A donor with mass ratio 0.25 in a magnetic field of 5, m = −1, odd in z: a short moment bootstrap, with its complete proof

An electron moves at distance r from a charge 1 fixed at the origin, and at distance ρ from the z axis. Its mass is 0.25 along z and 1 across, so throughout, the z terms of ∇² and of products of gradients are divided by 0.25. A magnetic field of strength 5 is parallel to z. In the symmetric gauge, and with spin left out, it adds 5²/8 times the squared distance from the axis, and 5/2 times the angular momentum about it. E is the lowest level with angular momentum −1 about the z axis that is odd in z. In the crystal's effective atomic units
  H = −∇²/2 + V, with V = −1/r − 5/2 + 25ρ²/8.
A large variational calculation gives E ≈ 2.39108 (computed), and the continuum for this symmetry starts at 2.5. The task is to bound E from both sides without a basis set, by a proof that can be checked by hand.

The configurations are 0 ≤ ρ ≤ r. The lowest state is unique and has no nodes beyond those that its symmetry forces, so it is χ times a function of r and ρ, where χ = (x − iy)z. As ∇²χ = 0, ∇²(χf) = χΔf, where Δf = ∇²f + 2∇χ·∇f/χ. Then
  |∇r|² = 4 − 3ρ²/r², |∇ρ|² = 1, ∇r·∇ρ = ρ/r, Δr = 12/r + 3ρ²/r³, Δρ = 3/ρ.

Let ψ be the lowest state, ⟨X⟩ the mean of X with weight |ψ|², and g = ∇ ln(ψ/χ). For any function f, ⟨f(H − E)⟩ = 0, which after integrating by parts reads
  ⟨f|g|²/2 + f(V − E) − Δf/4⟩ = 0.
For any vector field Y, integrating by parts gives
  ⟨Y·g + div Y/2⟩ = 0,
where div includes the weight |χ|², so that div(h∇v) = ∇h·∇v + hΔv. Here Y and ∇f must stay bounded near the charges, have no jumps, and grow at most like a power, so that no boundary term is left. The bootstrap keeps a few of these identities, forgets that they come from a wave function, and allows any probability distribution of the configuration and of g that satisfies them. The bound is the lowest energy of any allowed distribution. An identity that this distribution already satisfies can't improve it alone. One that it violates may not either, if other distributions tie with it. To prove a bound, add the identities with multipliers, so that f and Y become sums, and κ multiplies the virial theorem, ⟨|g|²/2 − V′/2⟩ = 0, where V′ is the derivative of V with respect to a dilation, which multiplies each term by its degree in length. Completing the square in g gives
  ⟨f(V − E) − κV′/2 − Δf/4 + div Y/2 − |Y|²/(2(f + κ))⟩ ≤ 0, provided that f ≥ 0 and f + κ ≥ 0.
So if the function in these brackets is nowhere negative with E₀ in place of E, then (E − E₀)⟨f⟩ ≥ 0, and E ≥ E₀. “Proved” means that this was verified rigorously for all configurations by Bernstein subdivision. Proved bounds are rounded outwards. Limits are for ε → 0⁺, and a vanishing probability can still add to a mean that is large there. The distributions are rounded, so they meet even the kept identities only to within about 3% of their terms.

Each round scans a list of 11 simple identities for single additions, taking each f with its matching Y. It also looks for groups, by adding all the identities up to some degree and, if they gain, dropping the least useful in turn. It sets aside additions that gain too little, are numerically doubtful, or would bring more than 6 new identities or 12 in all. Of the rest it keeps the one with the largest estimate of ln(old gap/new gap)/(n + 1), even if another has a better bound. Here n is the number of identities added, and the gap is to the computed E. Any other additions shown are picked afterwards, and only if their bounds are worse and don't nearly tie.

Start with (1) and (2):
  (1) f = 1: ⟨|g|²⟩/2 − ⟨1/r⟩ − 5/2 + 25⟨ρ²⟩/8 − E = 0.
  (2) Y = ∇r: ⟨∇r·g⟩ + 6⟨1/r⟩ + 3⟨ρ²/r³⟩/2 = 0.
With f = 1 and Y = 0.2∇r, E ≥ −2.6 is proved.

Round 1. Some of the candidate identities:
  (3) f = r: ⟨r|g|²⟩/2 − 3⟨1/r⟩ − 3⟨ρ²/r³⟩/4 − 1 − 5⟨r⟩/2 + 25⟨rρ²⟩/8 − E⟨r⟩ = 0.
  (4) Y = r∇r: ⟨r∇r·g⟩ + 8 = 0.
  (5) f = ρ²: ⟨ρ²|g|²⟩/2 − 2 − ⟨ρ²/r⟩ − 5⟨ρ²⟩/2 + 25⟨ρ⁴⟩/8 − E⟨ρ²⟩ = 0.
  (6) Y = ρ²∇r: ⟨ρ²∇r·g⟩ + 7⟨ρ²/r⟩ + 3⟨ρ⁴/r³⟩/2 = 0.
  (7) Y = ρ∇ρ: ⟨ρ∇ρ·g⟩ + 2 = 0.
  (8) The virial theorem, from ⟨[H, G]⟩ = 0 for the generator G of dilations: ⟨|g|²⟩/2 − ⟨1/r⟩/2 − 25⟨ρ²⟩/8 = 0.
Adding identities to those kept so far would give (computed):
  (3) and (4): no gain (meaning under about 1% of what is left to gain)
  (5) and (6): no gain
  (7): E ≥ 2.30
  (8): no gain
Keep (7). The optimum is near f = 1 and Y = 0.168∇r + 2.43ρ∇ρ.
The search goes on, and adds identities in two more rounds. A short proof is then sought for each round in turn, from the last back, and this is the latest round that gives one. The best bound proved along the way, by Bernstein subdivision, is E ≥ 2.3811, with f = 1 + 0.12r + 0.0072ρ² and Y = (0.227 + 0.0292r + 0.06ρ²)∇r + (2.445ρ + 0.3rρ)∇ρ.

For a short proof, settle for E₀ = 2.29. Try larger and larger scales for the multipliers, rounding them to whole numbers one at a time and optimizing the rest again. The shortest proof found has f = 35 and Y = 6∇r + 85ρ∇ρ. Then
  Δf = 0
  div Y = 72/r + 18ρ²/r³ + 340
  |Y|² = 144 − 108ρ²/r² + 1020ρ²/r + 7225ρ²
  U = f(V − E₀) − Δf/4 + div Y/2 = 1/r + 9ρ²/r³ + 2.35 + 109.375ρ²
No term of f is negative, so it remains to show that 2fU ≥ |Y|². Multiply by D = 20r³, which is positive:
  2DU = 40r² + 360ρ² + 94r³ + 4375r³ρ²
  D|Y|² = 2880r³ − 2160rρ² + 20400r²ρ² + 144500r³ρ²
  N = D(2fU − |Y|²) = 1400r² + 12600ρ² + 410r³ + 2160rρ² − 20400r²ρ² + 8625r³ρ²
Take out squares, and factors that can't be negative in any configuration:
  N = 2140rρ²(3 − 2r)² + 210ρ²(8 − 5r)² + 60(14 + 5r)(r² − ρ²) + 560r² + 110r³ + 30r²ρ² + 65r³ρ²
In the final forms, every term is a product of squares and of factors that are nonnegative in the allowed ranges, so N ≥ 0 everywhere, and E ≥ 2.29.

For an upper bound, try ψ = χP exp(−S), with S = αr and P a polynomial. With the parameters optimized (computed), a constant polynomial gives 7.463. Add up to three more terms, one at a time, for as long as each closes at least 5% of the gap to the computed E and leaves the working short.
For the first of them, eight candidates are tried. The best, and a few of those that do clearly worse, would give:
  r: 6.976
  r²: 6.898
  rρ²: 6.818
  r² − ρ²: 5.124
Keep r² − ρ².
The other seven are tried for the next term, and are listed in the same way:
  r²: 4.972
  ρ⁴: 4.962
  r³: 4.833
  r: 5.111
  ρ²: 4.972
Keep r³.
The other six are tried for the next term, and are listed in the same way:
  ρ⁴: 4.501
  r⁴: 4.831
  r: 4.806
  rρ²: 4.826
Keep ρ⁴.

Take S = 7r/3 and P = 10 + 21(r² − ρ²) − 4r³ + ρ⁴. By the variational principle E ≤ ⟨WP² + |∇P|²/2⟩/⟨P²⟩, where ⟨X⟩ is now the mean of X with weight |χ|² exp(−2S). Here
  W = V + ΔS/2 − |∇S|²/2 = 13/r + 7ρ²/(2r³) − 241/18 + 49ρ²/(6r²) + 25ρ²/8
  P² = 100 + 420r² − 420ρ² − 80r³ + 441r⁴ − 882r²ρ² + 461ρ⁴ − 168r⁵ + 168r³ρ² + 16r⁶ + 42r²ρ⁴ − 42ρ⁶ − 8r³ρ⁴ + ρ⁸
  |∇P|²/2 = 3528r² − 3528ρ² − 2016r³ + 2016rρ² + 288r⁴ − 216r²ρ² − 48rρ⁴ + 8ρ⁶
Averaged over directions with weight |χ|², ρ² → 4r²/7, ρ⁴ → 8r⁴/21, ρ⁶ → 64r⁶/231, ρ⁸ → 640r⁸/3003 and ρ¹⁰ → 512r¹⁰/3003. The radial integral has the weight r⁶, with r from 0 to ∞. Every integrand is then a polynomial times an exponential, and ∫rⁿ exp(−kr) = n!/kⁿ⁺¹.
With the exact means, ⟨P²⟩ ≈ 438.92 and ⟨WP² + |∇P|²/2⟩ ≈ 2010.1, which proves E ≤ 4.580.

Together, 2.29 ≤ E ≤ 4.580, a window of 2.29. This upper bound is not below the start of the continuum, so it does not show that the state is bound.